The hyperfine ground state of a manganese ion with 15 nuclei

A spin 3/2, S₁, has H = Σ A S₁·I (model values, MHz) with 1 × ⁵⁵Mn (I = 5/2, A = 50), 4 × ³⁵Cl (I = 3/2, A = 24), 2 × ¹⁴N (I = 1, A = 10), 2 × ¹H (I = 1/2, A = 6), 4 × ¹⁹F (I = 1/2, A = −5) and 2 × ¹H (I = 1/2, A = −30). Bound the lowest energy E₀.

Bounds are rounded outwards (lower ones down, upper ones up), term by term in the sums for δ. Errors come from the printed bounds.

E₀ is at least the sum of the minima of H's parts, and for spins a ≤ b a dot product lies between −a(b+1) and ab. Nucleus by nucleus, E₀ ≥ −50×(3/2)×(5/2 + 1) − 4×24×(3/2)×(3/2 + 1) − 2×10×1×(3/2 + 1) − 2×6×(1/2)×(3/2 + 1) − 4×5×(3/2)×(1/2) − 2×30×(3/2)×(1/2) = −747.5.

Call the groups' total spins S₂ to S₇. A star of bonds has no sign problem, so by Perron–Frobenius the ground state has each at its largest size, K = 5/2 for S₂, 4×3/2 = 6 for S₃, 2×1 = 2 for S₄, 2×1/2 = 1 for S₅, 4×1/2 = 2 for S₆ and 2×1/2 = 1 for S₇. Lieb–Mattis gives its total spin, S = |5/2 + 6 + 2 + 1 − 2 − 1 − 3/2| = 7. The collinear state gives E₀ ≤ −(3/2)×(50×5/2 + 24×6 + 10×2 + 6×1 + 5×2 + 30×1) = −502.5, and group by group E₀ ≥ −50×(3/2)×(5/2 + 1) − 24×(3/2)×(6 + 1) − 10×(3/2)×(2 + 1) − 6×1×(3/2 + 1) − 5×(3/2)×2 − 30×(3/2)×1 = −634.5.

Slice the couplings into nested layers, each with one coupling to a sum of spins S(…):
  26 S₁·S₂ ≥ −26×(3/2)×(5/2 + 1) = −136.5
  14 S₁·S(2,3) ≥ −14×(3/2)×(17/2 + 1) = −199.5
  4 S₁·S(2,3,4) ≥ −4×(3/2)×(21/2 + 1) = −69
  6 S₁·S(2,3,4,5) ≥ −6×(3/2)×(23/2 + 1) = −112.5
  −5 S₁·S₆ ≥ −5×(3/2)×2 = −15
  −30 S₁·S₇ ≥ −30×(3/2)×1 = −45
So E₀ ≥ −577.5.

The negative couplings give at least −60, and the positive ones can be treated better. Split S₁ into 3 spins 1/2, and minimize each alone. For spin 1/2 and A > 0 the ground state has every group up and the central spin down, mixed with single flip-flops. Its energy is −ΣAK/2 − δ, where the secular equation reads δ = Σ A²K/(2ΣAK + 2δ − A). Here 2ΣAK = 590 and A²K = 50²×5/2 = 6250, 24²×6 = 3456, 10²×2 = 200, 6²×1 = 36. The right side falls with δ, so upper and lower bounds alternate, starting from half the largest A:
  δ ≤ 25 gives δ ≥ 6250/590 + 3456/616 + 200/630 + 36/634 ≥ 10.59 + 5.61 + 0.31 + 0.05 = 16.56
  δ ≥ 16.56 gives δ ≤ 6250/573.12 + 3456/599.12 + 200/613.12 + 36/617.12 ≤ 10.91 + 5.77 + 0.33 + 0.06 = 17.07
  δ ≤ 17.07 gives δ ≥ 6250/574.14 + 3456/600.14 + 200/614.14 + 36/618.14 ≥ 10.885 + 5.758 + 0.325 + 0.058 = 17.026
  δ ≥ 17.026 gives δ ≤ 6250/574.052 + 3456/600.052 + 200/614.052 + 36/618.052 ≤ 10.888 + 5.76 + 0.326 + 0.059 = 17.033
So E₀ ≥ −60 − 3×(590/4 + 17.033) = −553.599.

From above, couple spins of sizes a and b to c (a ⊗ b → c), step by step. In a coupled state Sᵢ acts as gᵢS(X) (projection theorem), with g = 1 at first. Joining X to Y adds the energy G times the product S(X)·S(Y), where G = Σ A gᵢgⱼ over the bonds between them:
  Align S(1,7) to 5/2: g = 2/5 for spin 1 and 3/5 for spin 3/2, inner bonds −30×1.5 = −45.
  Align S(2,3) to 17/2: g = 5/17 for spin 5/2 and 12/17 for spin 6.
  Align S(4,5) to 3: g = 1/3 for spin 1 and 2/3 for spin 2.
  S(1,7) with S(2,3), 5/2 ⊗ 17/2 → 6: product (42 − 8.75 − 80.75)/2 = −23.75, G = 50×(5/17)×(3/5) + 24×(3/5)×(12/17) = 1614/85, energy −15333/34; g scales by (8.75 − 23.75)/42 = −5/14 and 19/14.
  S(1,2,3,7) with S(4,5), 6 ⊗ 3 → 9: product (90 − 42 − 12)/2 = 18, G = 10×(−3/14)×(2/3) + 6×(−3/14)×(1/3) = −13/7, energy −234/7; g scales by (42 + 18)/90 = 2/3 and 1/3.
  S(1…5,7) with S₆, 9 ⊗ 2 → 7: product (56 − 90 − 6)/2 = −20, G = −5×(−1/7) = 5/7, energy −100/7.
So E₀ ≤ −45 − 15333/34 − 234/7 − 100/7 < −543.68, with S = 7.

Diagonalizing 2363 states certifies −551.44 ≤ E₀ ≤ −551.43 MHz. Measured from the upper end, and relative to the 48.93 that it gains below the collinear state, the errors are 401% for nuclei, 170% for groups, 53% for layers, 4.4% for δ and 16% for the coupled state. At total Sᶻ = 7, ⟨Sᶻ⟩ ≈ −1.271 for S₁, 2.276 for S₂, 5.682 for S₃, 1.942 for S₄, 0.981 for S₅, −1.746 for S₆ and −0.864 for S₇.